At which order in the interaction does each density-matrix bound fail? H₃PSH⁺, (8e, 8o)

The model geometry is Cs, with these bond lengths in Å: P–S 2.05; P–H1, P–H2 1.41; P–H3 1.40; S–H4 1.35. Angles: H3–P–S 106°, H1–P–S 115°, H4–S–P 95°. Dihedrals: H1–P–S–H4 62°, H3–P–S–H4 180°. H is the Coulomb Hamiltonian of 8 electrons in the 8 active orbitals of a ¹A′ CASSCF/cc-pVDZ solution, with 13 inner orbitals (10 a′, 3 a″) kept full. The orbitals listed are the canonical Hartree–Fock orbitals of this H. This finite model is defined by its integrals in double precision, and its lower bounds say nothing about the continuum.

Orbitals (Cs labels; main atomic weights):
1 (a′): σ(P–S, P–H); P 3s 57%, H1/H2 1s 19%
2 (a′): σ(P–H3); P 3p 49%, H3 1s 33%
3 (a″): σ(P–H1, P–H2); H1/H2 1s 50%, P 3p 46%
4 (a′): σ(P–S); S 3p 48%, P 3p 38%
5 (a′): σ*(P–S); S 3p 39%, P 3s 20%, P 3p 17%
6 (a′): σ*(P–H3); H3 1s 51%, P 3p 32%
7 (a′): σ*(P–S, P–H); H1/H2 1s 42%, P 3p 37%
8 (a″): σ*(P–H1, P–H2); H1/H2 1s 48%, P 3p 44%

The determinant Φ with occupations |22220000⟩ lies at −740.3330 hartree. E is H's lowest singlet eigenvalue, in millihartree (mEh) from there, and −E will be called the correlation energy. Now let F be Φ's Fock operator and H(λ) = F + λ(H − F), with integrals again in double precision. E(λ) is its lowest singlet eigenvalue minus ⟨Φ|H(λ)|Φ⟩. How do the lower bounds on E(λ)/λ² depend on λ?

Energy bounds are rounded outwards (lower ones down, upper ones up). The gaps and percentages that follow come from the printed numbers.

⟨H⟩ is linear in the one- and two-electron density matrices (the moments), so its minimum under conditions that every state obeys is a lower bound, here certified in interval arithmetic. The minimizing moments are called the optimum. With annihilators a, occupations n = a†a and their total N, ⟨B†B⟩ ≥ 0 for any linear combination B of monomials aa (D), a†a† (Q) or a†a (G). For aaa (T1) or a†aa (T2), the three-electron terms cancel in ⟨B†B + BB†⟩ ≥ 0. The moments are spin-invariant, and obey the sum rules ⟨X(N − 8)⟩ = ⟨XS_z⟩ = 0 for X = 1 or a†a.

The orbital energies are −1133, −818, −807, −766, 52, 261, 296, 298 mEh. As λ → 0, E/λ² tends to the MP2 energy. In it, moving electrons i,j → a,b gives −c(x² + y² − xy)/Δ, with the repulsion integrals x = (i,a|j,b) and y = (i,b|j,a), the rise Δ in orbital energies, and c = 1, 2 or 4 orderings of the indices. The largest terms are:
2,2 → 6,6: (2,6|2,6) = 107, so −107²/2158 = −5.3
4,4 → 5,5: (4,5|4,5) = 85, so −85²/1636 = −4.4
3,3 → 8,8: (3,8|3,8) = 90, so −90²/2210 = −3.7
2,3 → 7,8: (2,7|3,8) = −40 and (2,8|3,7) = −35, so −4×(40² + 35² − 40×35)/2219 = −2.6
1,3 → 5,8: (1,5|3,8) = −39 and (1,8|3,5) = −22, so −4×(39² + 22² − 39×22)/2290 = −2.0
3,3 → 7,7: (3,7|3,7) = 62, so −62²/2206 = −1.7
1,2 → 6,6: (1,6|2,6) = −45, so −2×45²/2473 = −1.6
From unrounded integrals, all terms add up to −41.64 (uncertified).

Bounds on E/λ², from above by the numerically exact full-CI state Ψ, with each gap as a share of that correlation energy. Pauli caps each spin orbital at one electron, and – was not solved.
λ | weight of Φ | upper | D+Pauli | DQ | DG | DQG | DQG+T1 | DQG+T1+T2
1/32 | 0.99998 | −42.050 | −38864 (92323%) | −167.9 (299%) | −51.56 (23%) | −49.51 (18%) | −43.426 (3.3%) | –
1/16 | 0.99992 | −42.467 | −19623 (46108%) | −168.2 (296%) | −52.09 (23%) | −50.02 (18%) | −43.841 (3.2%) | –
1/8 | 0.9997 | −43.3295 | −10003 (22986%) | −168.7 (289%) | −53.18 (23%) | −51.07 (18%) | −44.701 (3.2%) | −43.3300 (0.0012%)
1/4 | 0.9986 | −45.1740 | −5191 (11391%) | −170.0 (276%) | −55.52 (23%) | −53.33 (18%) | −46.545 (3.0%) | −45.1761 (0.0046%)
1/2 | 0.9931 | −49.4331 | −2779 (5522%) | −173.5 (251%) | −60.94 (23%) | −58.56 (18%) | −50.860 (2.9%) | −49.4443 (0.023%)
1 | 0.958 | −61.2986 | −1621 (2544%) | −188.8 (208%) | −76.15 (24%) | −73.13 (19%) | −63.34 (3.3%) | −61.3843 (0.14%)
2 | 0.427 | −124.47 | −1176 (845%) | −768 (517%) | −150.9 (21%) | −145.5 (17%) | −131.30 (5.5%) | −126.62 (1.7%)
−1/2 | 0.9964 | −36.1109 | −4718 (12965%) | −167.9 (365%) | −44.03 (22%) | −42.30 (17%) | −37.536 (3.9%) | −36.1156 (0.013%)
−1 | 0.989 | −31.9642 | −2732 (8447%) | −221.4 (593%) | −38.82 (21%) | −37.32 (17%) | −33.446 (4.6%) | −31.9810 (0.053%)
seconds at λ = 1 | – | – | 0.1 | 0.1 | 0.2 | 0.2 | 0.6 | 4.3

If a gap in E goes as λᵖ, then doubling λ multiplies the gap in E/λ² by 2ᵖ⁻².
conditions | λ | p
D+Pauli | 1/32 to 1/16 | 2 + log₂(19580.533/38821.95) = 1.0
DQ | 1/32 to 1/16 | 2 + log₂(125.733/125.85) = 2.0
DG | 1/32 to 1/16 | 2 + log₂(9.623/9.51) = 2.0
DQG | 1/32 to 1/16 | 2 + log₂(7.553/7.46) = 2.0
DQG+T1 | 1/32 to 1/16 | 2 + log₂(1.374/1.376) = 2.0
DQG+T1+T2 | 1/4 to 1/2 | 2 + log₂(0.0112/0.0021) = 4.4
To judge by these couplings: D+Pauli fails already at first order; DQ, DG, DQG and DQG+T1 get the second-order (MP2) term wrong; DQG+T1+T2 has an error that falls much faster than λ².

An eigenvalue is the least value of a condition's mean square over B with coefficients of norm 1. These are uncertified, like the moments below (– if above −10⁻⁵).
λ | 1/8 | 1/4 | 1/2 | 1 | 2 | −1/2 | −1
G at the DQ optimum | −0.012 | −0.048 | −0.18 | −0.71 | −3.0 | −0.14 | −0.54
T1 at the DQG optimum | −0.00007 | −0.00030 | −0.0014 | −0.0081 | −0.092 | −0.00076 | −0.0024
T2 at the DQG optimum | −0.00012 | −0.00050 | −0.0024 | −0.014 | −0.12 | −0.0012 | −0.0038

At λ = 1/4, the DQ optimum violates G, for example on orbital 6 [σ*(P–H3)]. For B = a†₆↑a₆↓, B†B = (1−n₆↑)n₆↓ = n₆↓ − n₆↑n₆↓ has the mean 0.0001 in Ψ, but −0.0014 in that optimum.

At λ = 1/4, the DQG optimum violates T1, for example on orbitals 1 [σ(P–S, P–H)], 7 [σ*(P–S, P–H)] and 8 [σ*(P–H1, P–H2)]. For B = a₈↑a₇↑a₁↓ (braces are anticommutators), {B†, B} = n₁↓n₇↑n₈↑ + (1−n₁↓)(1−n₇↑)(1−n₈↑) = 1 − n₁↓ − n₇↑ − n₈↑ + n₁↓n₇↑ + n₁↓n₈↑ + n₇↑n₈↑ has the mean 0.00014 in Ψ, but −0.00005 in that optimum.

At λ = 1/4, the DQG optimum violates T2, for example on orbitals 1 [σ(P–S, P–H)], 2 [σ(P–H3)] and 3 [σ(P–H1, P–H2)]. Take B₁ = a†₂↓a₃↑a₁↑ and B₂ = a†₁↓a₃↑a₂↑.
rounded mean of | Ψ | DQG
{B₁†, B₁} = n₁↑(1−n₂↓)n₃↑ + (1−n₁↑)n₂↓(1−n₃↑) = n₂↓ − n₁↑n₂↓ + n₁↑n₃↑ − n₂↓n₃↑ | 0.00028 | 0.00028
{B₂†, B₂} = (1−n₁↓)n₂↑n₃↑ + n₁↓(1−n₂↑)(1−n₃↑) | 0.00014 | −0.00002
{B₁†, B₂} = −[n₃↑ + (1−n₃↑)]a†₁↑a†₁↓a₂↓a₂↑ = −a†₁↑a†₁↓a₂↓a₂↑ | −0.00011 | −0.00014
The last column's −0.00002 for B₂ is already impossible, and the cross term makes it worse. For B = B₁ + 2B₂, ⟨B†B + BB†⟩ = 0.00028 − 4×0.00002 − 4×0.00014 = −0.00036, against 0.00040 in Ψ.

At λ = 2, the DQ optimum violates G, for example on orbitals 3 [σ(P–H1, P–H2)] and 8 [σ*(P–H1, P–H2)]. Take B₁ = a†₈↑a₃↓ and B₂ = a†₃↑a₈↓.
rounded mean of | Ψ | DQ
B₁†B₁ = n₃↓(1−n₈↑) = n₃↓ − n₃↓n₈↑ | 0.772 | −0.290
B₂†B₂ = (1−n₃↑)n₈↓ = n₈↓ − n₃↑n₈↓ | 0.137 | −0.290
B₁†B₂ = a†₃↓a₈↑a†₃↑a₈↓ = −a†₃↑a†₃↓a₈↓a₈↑ | 0.232 | 1.210
The last column's −0.290 for B₁ is already impossible, and the cross term makes it worse. For B = B₁ − B₂, ⟨B†B⟩ = −0.290 − 0.290 − 2×1.210 = −3.000, against 0.445 in Ψ.

At λ = −1, the DG optimum violates Q, for example on orbitals 2 [σ(P–H3)], 4 [σ(P–S)] and 6 [σ*(P–H3)]. Take B₁ = a†₆↑a†₆↓, B₂ = a†₄↑a†₄↓ and B₃ = a†₂↑a†₂↓.
rounded mean of | Ψ | DG
B₁†B₁ = (1−n₆↑)(1−n₆↓) = 1 − n₆↑ − n₆↓ + n₆↑n₆↓ | 0.9967 | 0.9964
B₂†B₂ = (1−n₄↑)(1−n₄↓) = 1 − n₄↑ − n₄↓ + n₄↑n₄↓ | 0.0021 | 0.0021
B₃†B₃ = (1−n₂↑)(1−n₂↓) = 1 − n₂↑ − n₂↓ + n₂↑n₂↓ | 0.0019 | 0.0017
B₁†B₂ = a₆↓a₆↑a†₄↑a†₄↓ = a†₄↑a†₄↓a₆↓a₆↑ | 0.0082 | 0.0074
B₁†B₃ = a₆↓a₆↑a†₂↑a†₂↓ = a†₂↑a†₂↓a₆↓a₆↑ | 0.0372 | 0.0434
B₂†B₃ = a₄↓a₄↑a†₂↑a†₂↓ = a†₂↑a†₂↓a₄↓a₄↑ | 0.0007 | −0.0015
For B = B₁ − 8B₂ − 14B₃, the last column gives ⟨B†B⟩ = 0.9964 + 64×0.0021 + 196×0.0017 − 16×0.0074 − 28×0.0434 − 224×0.0015 = −0.2056, against 0.4875 in Ψ.

The DQ gap is 8.6 times the DG gap with repulsion (λ = 1), and 28 times it with attraction (λ = −1).